Free energy of a spin-1 Heisenberg cluster of five sites

Quantum spins a, b, c, d, e of size 1 have H = ΣJ S·S′ = a·b + a·c + a·e + b·c + c·d. With ħ and Boltzmann's constant 1, bound F = −T ln Z at T = 1.

Bounds are rounded outwards (lower ones down, upper ones up), and the gaps between them come from the printed numbers.

There are 3⁵ = 243 states. With X = S(S + 1) = 2, the means mₙ of Hⁿ over them are m₁ = 0, m₂ = ΣJ²XX′/3 = (5×2²)/3 = 20/3 and, with one triangle, abc, m₃ = (2/3)ΣΠ(JX) − ΣJ³XX′/6 = (2/3)(8) − 20/6 = 2. Exact integer traces give the next ones as 920/9, 1310/27, 18104/9, 73402/81.

Adding angular momenta, a·(b + e) ≥ −3 and c·(a + b + d) ≥ −4, so H ≥ −7. Parallel spins give the ceiling 5.

Z/243 is the mean over the spectrum of φ(x) = exp(−x), whose derivatives alternate in sign. A Gauss, Radau or Lobatto rule replaces the spectrum by a few weighted nodes with the same first K moments. It fixes none, one or both of those two ends as nodes, and the others are the roots of an orthogonal polynomial. By Hermite's remainder it overestimates Z if it has a node at −7, and otherwise underestimates it.
K = 2: Radau gives (20/167) φ(−7) + (147/167) φ(20/21) ≈ 131.33 + 0.34, so F ≥ −10.374.
   Radau gives (15/19) φ(−4/3) + (4/19) φ(5) ≈ 2.995 + 0.001, so F ≤ −6.590.
K = 3: Lobatto gives (505/9882) φ(−7) + 0.7917 φ(−46/85) + 0.1572 φ(5) ≈ 56.04 + 1.36 + 0.001, so F ≥ −9.544.
   Gauss, from the roots of 30x² − 9x − 200, gives 0.5290 φ((9 − √24081)/60) + 0.4710 φ((9 + √24081)/60) ≈ 6.047 + 0.031, so F ≤ −7.297.
K = 4: Radau, from the roots of 129x² − 213x − 694, gives (83/3559) φ(−7) + 0.61894 φ(−1.636) + 0.35774 φ(3.288) ≈ 25.57 + 3.18 + 0.01, so F ≥ −8.853.
   Radau, from the roots of 1515x² + 3405x − 4954, gives 0.33275 φ(−3.2528) + 0.56422 φ(1.0053) + 0.10303 φ(5) ≈ 8.606 + 0.206 + 0.001, so F ≤ −7.669.
K = 5: Lobatto, from the roots of 68169x² + 65507x − 270374, gives 0.01109 φ(−7) + 0.43332 φ(−2.5292) + 0.4675 φ(1.568) + 0.08808 φ(5) ≈ 12.16 + 5.44 + 0.10 + 0.0006, so F ≥ −8.367.
   Gauss, from the roots of 23157x³ − 1830x² − 354525x − 34114, gives 0.21540 φ(−3.8239) + 0.5650 φ(−0.09633) + 0.2196 φ(3.999) ≈ 9.862 + 0.622 + 0.004, so F ≤ −7.843.
K = 6: Radau, from the roots of x³ − 1.49609x² − 12.9698x + 6.15044, gives 0.005710 φ(−7) + 0.3011 φ(−3.184) + 0.5122 φ(0.4575) + 0.1810 φ(4.223) ≈ 6.26 + 7.27 + 0.32 + 0.003, so F ≥ −8.122.
   Radau, from the roots of x³ + 2.798x² − 8.843x − 10.88, gives 0.13935 φ(−4.272) + 0.49119 φ(−1.021) + 0.29958 φ(2.495) + 0.069877 φ(5) ≈ 9.99 + 1.36 + 0.02 + 0.0005, so F ≤ −7.924.

Twenty traces took 0.02 s. Gaps are relative to −T ln 243 − F, which is 2.48 at the last row's midpoint, and some odd K are skipped.
K | F ≥ | F ≤ | gap
6 | −8.122 | −7.924 | 8.0%
7 | −8.016 | −7.953 | 2.5%
8 | −7.983 | −7.964 | 0.77%
9 | −7.9711 | −7.9671 | 0.16%
10 | −7.9692 | −7.9681 | 0.044%
12 | −7.968400 | −7.968357 | 0.0017%
14 | −7.9683671 | −7.9683658 | 5.2×10⁻⁵%
For the lower bound at K = 6, the bond-by-bond floor −10 gives −8.540, and the floor −5.46 from a certified diagonalization gives −8.014.

The susceptibility has χT = tr M²e^(−H/T)/Z, with M = ΣSᶻ. The same rules bound that trace, on the spectrum weighted by M², and it is divided by the opposite bound on Z. The mean of M² over all states is ΣX/3 = 10/3, that of M²H is (2/9)ΣJXX′ = 40/9, and higher powers of H give 764/27, 2276/27, 40396/81, 441860/243. With K = 12:
T | F ≥ | F ≤ | χT ≥ | χT ≤
4 | −22.768 | −22.767 | 2.423 | 2.424
2 | −12.463 | −12.462 | 1.863 | 1.864
1 | −7.969 | −7.968 | 1.292 | 1.293
1/2 | −6.32 | −6.30 | 0.86 | 0.92
1/4 | −6.13 | −5.74 | 0.12 | 4.96